Delsarte–Yudin and Cohn–Woo three-point bounds for 14 particles on the sphere S² with the Yukawa repulsion exp(−2.5r)/r

N = 14 classical particles lie on the unit sphere in ℝ³, and r is the chord between two. The energy E sums exp(−2.5r)/r over all 91 pairs, and E₀ is its minimum.

Bounds are rounded outwards (lower ones down, upper ones up). The percentages that pairs and triples leave or close come from the printed bounds.

Write exp(−2.5r)/r as f(t), with t = x·y = 1 − r²/2. The zonal polynomials of S² are P₁ = t, P₂ = (3t² − 1)/2, P₃ = (5t³ − 3t)/2, P₄ = (35t⁴ − 30t² + 3)/8, P₅ = (63t⁵ − 70t³ + 15t)/8, P₆ = (231t⁶ − 315t⁴ + 105t² − 5)/16, … By the addition theorem, each structure factor S_k = 1 + (1/7) Σ_pairs P_k(t) is a sum of squares. For h = Σ c_k P_k,
E = 98 c₀ − 7 h(1) + Σ_pairs (f − h) + 7 Σ_(k≥1) c_k S_k,
so E₀ ≥ 98 c₀ − 7 h(1) if h ≤ f and c₁, c₂, … ≥ 0.

Where should h touch f? The uniform moments are ⟨t^j⟩ = 0, 1/3, 0, 1/5, 0, 1/7, … If S₁ to S_m vanished, a particle's 13 partners would have Σ t^j = 14⟨t^j⟩ − 1 = −1, 11/3, −1, 9/5, −1, 1, … up to j = m. Rule m, the Gauss or Radau quadrature for these sums, puts w partners at each root t of a polynomial. As f's derivatives are nonnegative, its Hermite interpolant there is an h ≤ f. Each has c_k ≥ 0, and proves E₀ ≥ 7 Σ w f. The last column is the rule's own 1 + Σ w P_(m+1)(t), which no real configuration can make negative. All entries are calculated from the unrounded t and w.
m | polynomial | t (w) | f(t) | lower bound | S_(m+1)
1 | 13t + 1 | −1/13 (13) | 0.01738 | 1.58 | −5.4
2 | (t + 1)(9t − 2) | −1 (3.18), 2/9 (9.82) | 0.003369, 0.03547 | 2.51 | −5.2
3 | 15t² + 3t − 4 | −0.626 (6.21), 0.426 (6.79) | 0.006109, 0.06408 | 3.309 | −2.7
4 | (t + 1)(10t² − t − 2) | −1 (1.3), −2/5 (6.17), 1/2 (5.53) | 0.003369, 0.009112, 0.08208 | 3.602 | −1.5
5 | 25t³ + 15t² − 9t − 3 | −0.857 (2.58), −0.267 (5.36), 0.524 (5.05) | 0.004196, 0.01174, 0.08940 | 3.6781 | 1.8
At m = 6, the rule has a root outside (−1, 1). Rule 5 has S₇ = 4.8, S₈ = −0.80, S₉ = −0.64, S₁₀ = 1.2, S₁₁ = 0.39. Imposing S_k ≥ 0 up to k = 20 gives 3.6873.

For an explicit h of degree 5, round the nodes to −0.9, −0.9, −0.3, −0.3, 0.5, 0.5 (doubled where h is tangent). Calculated unrounded and shown to 6 decimals, f's divided differences are
order 0: 0.003923, 0.003923, 0.011011, 0.011011, 0.082085, 0.082085
order 1: 0.006064, 0.011813, 0.021306, 0.088843, 0.287297
order 2: 0.009582, 0.015822, 0.084421, 0.248068
order 3: 0.0104, 0.048999, 0.20456
order 4: 0.02757, 0.111115
order 5: 0.059675
h = 0.003923 + 0.006064(t + 0.9) + 0.009582(t + 0.9)² + 0.0104(t + 0.9)²(t + 0.3) + 0.02757(t + 0.9)²(t + 0.3)² + 0.059675(t + 0.9)²(t + 0.3)²(t − 0.5)
= 0.019504 + 0.040233t + 0.065603t² + 0.123115t³ + 0.140952t⁴ + 0.059675t⁵
= 0.069562 + 0.139677 P₁ + 0.12428 P₂ + 0.075768 P₃ + 0.032218 P₄ + 0.007578 P₅.
Here f − h = (t + 0.9)²(t + 0.3)²(t − 0.5)² f⁽⁶⁾(ξ)/720 ≥ 0, h(1) = 0.449083 and E₀ ≥ 3.673.

Could real particles follow rule 5? Call its shells A, B, C. The polynomials ℓ_a = Σ ℓ_ak P_k that are 1 on shell a and 0 on the others are 0.2375 − 0.3154 P₁ + 0.8192 P₂, 0.2478 − 0.7133 P₁ − 1.4294 P₂, 0.5147 + 1.0288 P₁ + 0.6102 P₂. Sums of their products would be uniform averages, so a pair in shell c, at t, would carry 14 Σ ℓ_ak ℓ_bk P_k(t)/n_k − ℓ_a(1)δ_bc − ℓ_b(1)δ_ac triangles with the other sides a and b, where n_k = 1, 3, 5 counts harmonics. The table uses the unrounded t and ℓ, and takes each triangle on one of its sides.
ab on c | Gram determinant | count
AA on A | −2.459 | 0.038
AB on A | −0.932 | −0.151
AC on A | 0.027 | 1.696
BB on A | 0.001 | 2.263
BC on A | 0.16 | 3.252
CC on A | −0.754 | 0.104
BB on B | 0.747 | 1.768
BC on B | 0.657 | 1.507
CC on B | 0.233 | 1.979
CC on C | 0.464 | 1.898
The count is negative for AB on A. The count is positive, although a negative determinant forbids the triangle, for AA on A and CC on A.

For three distinct particles x, y, z let u = x·y, v = x·z, p = y·z − uv and q = (1 − u²)(1 − v²). The zonal polynomials of the azimuths about x become Q₀ = 1, Q₁ = p, Q₂ = 2p² − q, Q₃ = 4p³ − 3pq, Q₄ = 8p⁴ − 8p²q + q², Q₅ = 16p⁵ − 20p³q + 5pq², … Averaged over triples, M_k[i, j] = 12⟨u^i v^j Q_k⟩ + ⟨u^(i+j) (1 − u²)^k⟩ is positive semidefinite, by the same addition theorem, and the Gram determinant requires q ≥ p². A semidefinite program adds this up to total degree D, and interval arithmetic verifies its bound.
D | moments | nearest shells t (w) with w > 0.06, uncertified | lower bound | seconds
10 | 66 | …, −0.44 (2.8), −0.33 (0.3), −0.13 (2.8), 0.46 (0.7), 0.54 (4.2) | 3.6946 | 0.4
12 | 101 | …, −0.48 (1.7), −0.21 (3.7), 0.24 (0.3), 0.5 (3.3), 0.58 (1.5) | 3.7109 | 0.9
14 | 146 | …, −0.4 (2.2), −0.18 (2.9), 0.36 (0.8), 0.53 (4), 0.63 (0.3) | 3.7171 | 3.3
16 | 203 | …, −0.23 (3.5), 0.03 (0.3), 0.45 (2.3), 0.57 (2.7), 0.67 (0.1) | 3.72329 | 22

The best of 1000 numerical descents has, numerically, the point group D6d, 2 kinds of site (12 + 2) and the Delaunay coordinations 5 (×12), 6 (×2). Its pairs lie at t = −1 (×1), −0.893 (×12), −0.594 (×6), −0.450 (×12), −0.203 (×12), −0.196 (×12), 0.450 (×12), 0.487 (×12), 0.601 (×12), where f = 0.003369, 0.003964, 0.006449, 0.008309, 0.01335, 0.01354, 0.06937, 0.07859, 0.1202 (at the unrounded t). Its verified energy gives 3.72329 ≤ E₀ ≤ 3.72976. Pairs alone leave 1.1% of the upper bound. Triples close 17.2% of that at D = 10, 55.6% at D = 12, 70.2% at D = 14 and 84.8% at D = 16, leaving 0.17%.

At D = 12 the gain over pairs (uncertified) falls to 94% without q ≥ p², 95% without M₀, under 1% without M₁, 40% without M₂, 54% without M₃ and 70% without M₄. It stays above 95% without M₅. These tests don't cover the other constraints. At D = 16, S₁ to S₉ are 0.00014, 0.0042, 0.0011, 0.0079, 0.040, 2.5, 3.1, 0.11, 0.13 in the relaxed optimum and 0, 0.0087, 0, 0.016, 0, 2.5, 3.1, 0.0075, 0.11 in the trial. On the trial, the certificate's slack comes from M₁ (40%), penalized triangles (25%), M₃ (16%), M₄ (6%) and smaller terms (13%). No pair's slack can exceed the gap, so interval bounds on it show that a ground state has every r ≥ 0.56.